Contact forces on a line: energy bounds for AABBC with masses 1 : 4 : 4

Particles on a continuous line, at zero total momentum, have H = Σpᵢ²/2mᵢ − Σgᵢⱼ δ(xᵢ − xⱼ), with ħ = 1, masses m_A = 1, m_B = 4 and m_C = 4, and couplings g_AA = 2, g_AB = 2, g_AC = 2, g_BB = 0 and g_BC = 1. Like particles are bosons. Bound the bottom E of the spectrum of AABBC, and test its stability.

Bounds given as decimals are rounded outwards (lower ones down, upper ones up), and decimal values of ε down. Percentages come from the printed numbers.

Pairs. If the kinetic energy is shared out as Σaᵢⱼpᵢⱼ², with pᵢⱼ conjugate to xᵢ − xⱼ, each attractive pair contributes at least −g²/4a. With μ the reduced mass, the naive a = 1/(8μ) drops the pairs' overall motion, and Hall and Post's a = (mᵢ + mⱼ)/(2μΣm) does not. Their optimized version also mixes spectators' momenta into each pᵢⱼ (particles are numbered alphabetically). Percentages are gaps to the best upper bound, relative to its size.
The attractive pairs AA, AB, AC and BC get a = (1/4, 5/32, 5/32, 1/16) and E ≥ −4 + 4 × (−32/5) + 2 × (−32/5) + 2 × (−4) = −252/5 (105%), or a = (1/7, 25/112, 25/112, 1/7) and E ≥ −7 + 4 × (−112/25) + 2 × (−112/25) + 2 × (−7/4) = −1869/50 (52%). With p₁₂ = (p₁ − p₂)/2, p₁₃ = (p₁ − p₃)/2 − (11/74)p₂ − (15/148)p₄ − (21/148)p₅, p₁₅ = (p₁ − p₅)/2 − (13/70)p₂ − (5/28)(p₃ + p₄) and p₃₅ = (p₃ − p₅)/2 − (2/49)(p₁ + p₂) − (5/49)p₄, the shares can be a = (0.31046, 0.26681, 0.25572, 0.11027), rounded down, and E ≥ −30.57 (24%).

Orderings. Cut space into the orderings of the particles, and split each contact's g into shares y and y′ for the two orderings that meet there. In one ordering, give the particles numbers u that step up by y from left to right. Completing the squares |∂ᵢΨ + 2mᵢuᵢΨ|², with Σmu shifted to 0, absorbs those shares and leaves the energy ε = −2[Σmu² − (Σmu)²/Σm], so E ≥ min ε. One choice is y = g/2. Another is Barta's, 2mᵢuᵢ = −∂ᵢ ln ψ for ψ = exp(−Σκᵢⱼ|xᵢ − xⱼ|) with κ = μg, and then ε is ψ's local energy. Mirror images are counted together.
Here κ = 1 (AA), 8/5 (AB), 8/5 (AC), 0 (BB) and 2 (BC).
ordering | ε for y = g/2 | 2mu from ψ | its ε
AABBC | −83/7 | −29/5, −19/5, 6/5, 6/5, 36/5 | −772/25
AABCB | −131/7 | −29/5, −19/5, 6/5, 16/5, 26/5 | −722/25
AACBB | −97/7 | −29/5, −19/5, −4/5, 26/5, 26/5 | −772/25
ABABC | −278/7 | −29/5, −2, −3/5, 6/5, 36/5 | −604/25
ABACB | −278/7 | −29/5, −2, −3/5, 16/5, 26/5 | −554/25
ABBAC | −188/7 | −29/5, −2, −2, 13/5, 36/5 | −692/25
ABBCA | −213/28 | −29/5, −2, −2, 4, 29/5 | −916/25
ABCAB | −1013/28 | −29/5, −2, 0, 13/5, 26/5 | −602/25
ABCBA | −13 | −29/5, −2, 0, 2, 29/5 | −866/25
ACABB | −220/7 | −29/5, −4, −3/5, 26/5, 26/5 | −644/25
ACBAB | −1013/28 | −29/5, −4, 2, 13/5, 26/5 | −652/25
BAABC | −419/7 | −26/5, −13/5, −3/5, 6/5, 36/5 | −68/5
BAACB | −419/7 | −26/5, −13/5, −3/5, 16/5, 26/5 | −58/5
BABAC | −68 | −26/5, −13/5, −2, 13/5, 36/5 | −428/25
BACAB | −68 | −26/5, −13/5, 0, 13/5, 26/5 | −338/25
BBAAC | −349/7 | −26/5, −26/5, 3/5, 13/5, 36/5 | −84/5
Halving is limited by BABAC, where u = (0, 1, 2, 3, 4) and E ≥ −2[90 − 28²/14] = −68 (176%). Barta's choice is limited by ABBCA, and gives E ≥ −916/25 (49%).

Best shares. Maximizing min ε, with y + y′ ≥ g at each contact, is a convex problem, whose solution is rounded here. The last column compares its multipliers with the orderings' probabilities in the best one-term trial state, each rounded so that they add up to 1.
ordering | y | ε | probability
AABBC | 1, 1.79, 0, 0.67 | −25.06 | 0.073 / 0.064
AABCB | 1, 1.72, 0.34, 0.33 | −25.21 | 0.084 / 0.076
AACBB | 1, 1.57, 0.66, 0 | −24.93 | 0.077 / 0.067
ABABC | 2.11, 0.21, 0.67, 0.63 | −25.05 | 0.065 / 0.064
ABACB | 2.05, 0.28, 0.81, 0.37 | −24.97 | 0.073 / 0.076
ABBAC | 2.15, 0, 1.33, 0.06 | −25.03 | 0.064 / 0.062
ABBCA | 2.15, 0, 0.67, 1.94 | −25.06 | 0.114 / 0.095
ABCAB | 2.06, 0.38, 1.19, −0.09 | −25.20 | 0.079 / 0.083
ABCBA | 2.09, 0.33, 0.33, 2.09 | −25.17 | 0.064 / 0.053
ACABB | 1.93, 0.43, 0.95, 0 | −25.29 | 0.063 / 0.059
ACBAB | 1.95, 0.62, 1.05, −0.15 | −24.95 | 0.072 / 0.073
BAABC | −0.11, 1, 0.73, 0.61 | −24.99 | 0.037 / 0.050
BAACB | −0.05, 1, 0.83, 0.39 | −24.99 | 0.040 / 0.059
BABAC | −0.15, 1.04, 1.27, 0.05 | −25.13 | 0.039 / 0.048
BACAB | −0.06, 1.17, 1.17, −0.06 | −25.19 | 0.023 / 0.032
BBAAC | 0, 0.96, 1, 0.07 | −25.09 | 0.033 / 0.039
So E ≥ −25.29, and with six decimals in y, E ≥ −25.08 (1.9%, 0.2 s).

Upper bounds. The state exp(−Σ c × gap between neighbours) is continuous if each rate c depends only on the two groups that the gap separates, and an ordering then has weight Π1/c, as does its mirror image.
Barta's ψ has c = 29/5 (A|ABBC), 26/5 (B|AABC), 36/5 (C|AABB), 48/5 (AA|BBC), 39/5 (AB|ABC), 49/5 (AC|ABB), 52/5 (BB|AAC) and 42/5 (BC|AAB), and the weighted mean of its ε gives E ≤ −23.49. Rates (5.2, 6.7, 8, 8.9, 8.9, 10, 11, 9.6) give −24.40, and a sum of six such terms gives −24.61 (8.6 s).

Result. The same method bounds the fragments, whose energies are the break-up thresholds. For the whole cluster, −25.08 ≤ E ≤ −24.61. The thresholds obey E(AABC) ≥ −14.46, E(AABB) ≥ −11.91, E(ABBC) ≥ −10.96 and E(ABC) + E(AB) ≥ −7.43, and the rest are no lower than the last, so AABBC is stable by at least 10.